Bosons with frustrated hopping on the face-centred cubic lattice at fixed chemical potential: moment bootstrap

Each site of the infinite face-centred cubic lattice holds any number of bosons, n = b†b. A site has 12 neighbours.
H = Σ_⟨ij⟩ (b_i†b_j + h.c.) + 6 Σ n_i(n_i − 1) − 15 Σ n_i.
Bound e, the lowest energy per site over all particle numbers.

Bounds and proved ranges are rounded outwards (lower ends down, upper ends up). Gaps come from the rounded bounds.

For a first lower bound, dropping (b_i + b_j)†(b_i + b_j) ≥ 0 from every bond leaves 6n(n − 1) − 27n on each site. For n = 0, 1, 2, … this convex function starts 0, −27, −42, −45, −36, −15, so e ≥ −45.

Trial states give the upper bounds −20.99 from a mean-field product with ⟨n⟩ = 1.95 and |⟨b⟩| = 1.19; −21.10 from a product of clusters of 4 sites.

The bootstrap works with the moments of a large periodic lattice's ground state, which stays a ground state when averaged over the space group, complex conjugation and the global phase. Let 1 be a neighbour of site 0, and average over the choices. Then
e = −15⟨n⟩ + 6⟨b†²b²⟩ + 12⟨b₀†b₁⟩.
Minimizing this under constraints that the ground state obeys gives a lower bound. For any operators O, the matrix ⟨O†O′⟩ is positive (positivity), and ⟨[H, O]⟩ = 0 (stationarity). As no O can lower the energy, the matrix G(O, O′) = ½⟨O†[H, O′] + O′†[H, O]⟩ is positive too (stability). For example,
G(b, b) = 15⟨n⟩ − 12⟨b†²b²⟩ − 12⟨b₀†b₁⟩
G(b†, b†) = −15 + 9⟨n⟩ + 12⟨b†²b²⟩ + 12⟨b₀†b₁⟩
G(n, n) = −12⟨b₀†b₁⟩
G(b², b²) = 18⟨b†²b²⟩ − 24⟨b†³b³⟩ − 24⟨b₀†²b₀b₁⟩
G(b†b², b†b²) = 3⟨b†²b²⟩ − 21⟨b†³b³⟩ − 12⟨b†⁴b⁴⟩ − 24⟨b₀†²b₀b₁⟩ − 12⟨b₀†³b₀²b₁⟩
G(b†², b†²) = −36 + 72⟨n⟩ + 126⟨b†²b²⟩ + 24⟨b†³b³⟩ + 48⟨b₀†b₁⟩ + 24⟨b₀†²b₀b₁⟩
G(b, b†b²) = 3⟨b†²b²⟩ − 12⟨b†³b³⟩ − 12⟨b₀†²b₀b₁⟩

The first rung is positivity for the operators 1, b₀², b₀³, and b, b† and n on site 0 and its 12 neighbours. Later rungs add stationarity and stability, which grow with the moments in use, and these groups of operators with their adjoints (not counting any that the first rung has):
hops (24 operators): b_i†b_j, n_j on bonds at site 0
cubics (122 operators): b_i, n_i b_i, n_i b_j, b_i†b_j² on the hops' bonds
pairs (49 operators): b_i², b_i b_j there
quartics (73 operators): b_i†²b_i², b_i†²b_i b_j, n_i n_j there
integers: ⟨O†(n₀ − m)(n₀ − m − 1)O′⟩ is positive, for m = 0…3 and O of degree 2 or less
Each dual certificate is checked in interval arithmetic. Its residual is controlled by a priori bounds ⟨b†ᵏbᵏ⟩ ≤ 3.3, 7.4, 15, 24, … for k = 1, 2, …, which follow from G(bᵏ, bᵏ) ≥ 0.

Each row keeps the earlier constraints. Where there was a choice, the first column shows the gap that each candidate would leave, and the best was taken. Gaps to −21.10 are relative to the size of the best trial state's hopping energy, which is 5.76.
gap if added | added | moments | largest matrix | e ≥ | gap | seconds (other candidates excluded)
– | first rung | 11 | 14 | −26.05 | 86% | 0.03
– | stationarity and stability | 19 | 14 | −26.05 | 86% | 0.02
hops 42%, cubics 66%, pairs 86%, quartics 78%, integers 85% | hops | 117 | 38 | −23.50 | 42% | 0.2
cubics 37%, pairs 40%, quartics 30%, integers 42%* | quartics | 320 | 111 | −22.81 | 30% | 1
cubics 26%, pairs 30%, integers 29% | cubics | 913 | 111 | −22.58 | 26% | 12
pairs 26%, integers 26% | pairs | 913 | 111 | −22.58 | 26% | 14
– | integers | 913 | 111 | −22.58 | 26% | 20
The last rung has 40 stationarity equations. Its gap is 45% without stability, 37%* without quartics, 31% without hops, 29% without cubics and still 26% without any one of stationarity, pairs or integers. An asterisk means that the solver stalled short of the optimum, and the entry is the best that was certified with those constraints or some of them.

Some optimal moments of the first and last rungs follow. They are uncertified, and quantities at an optimum use their unrounded values. Extremizing a moment on the last rung, with the energy held below the best trial state's, proves a range for it. A dash marks a first-rung moment that isn't in e, or a range that wasn't calculated.
moment | first rung | last rung | proved range
⟨n⟩ | 2.08 | 1.98 | 1.61 to 2.27
⟨b†²b²⟩ | 2.26 | 2.30 | 1.29 to 3.20
⟨b₀†b₁⟩ | −0.69 | −0.55 | −0.64 to −0.31
⟨n₀n₁⟩ | – | 3.905 | –
⟨b†³b³⟩ | – | 0.992 | –
At the last optimum, G(b, b†b²)² ≤ G(b, b) G(b†b², b†b²) reads 4.89² ≤ 8.79 × 11.2. The bounds leave open whether the density is exactly 2. In all, −22.58 ≤ e ≤ −21.10. Fitted to the last rung's moments, the operator A ≈ b₀ + 0.55n₀b₀ + 0.06 Σ_j b_j − 0.027n₀ Σ_j b_j + 0.31 Σ_j n_j b_j has ⟨A†A⟩ = 0.015 before rounding, against 2.0 for its first term alone, so its square is a nearly tight constraint.

With stationarity, stability, hops, quartics and cubics added, at other chemical potentials:
coefficient of Σ n | e ≥ | trial state's e | ⟨n⟩
−9 | −12.19 | −10.92 | 1.07 to 1.81
−12 | −17.01 | −15.61 | 1.34 to 2.06
−18 | −28.92 | −27.35 | 1.85 to 2.56
−21 | −36.02 | −34.36 | 2.11 to 2.81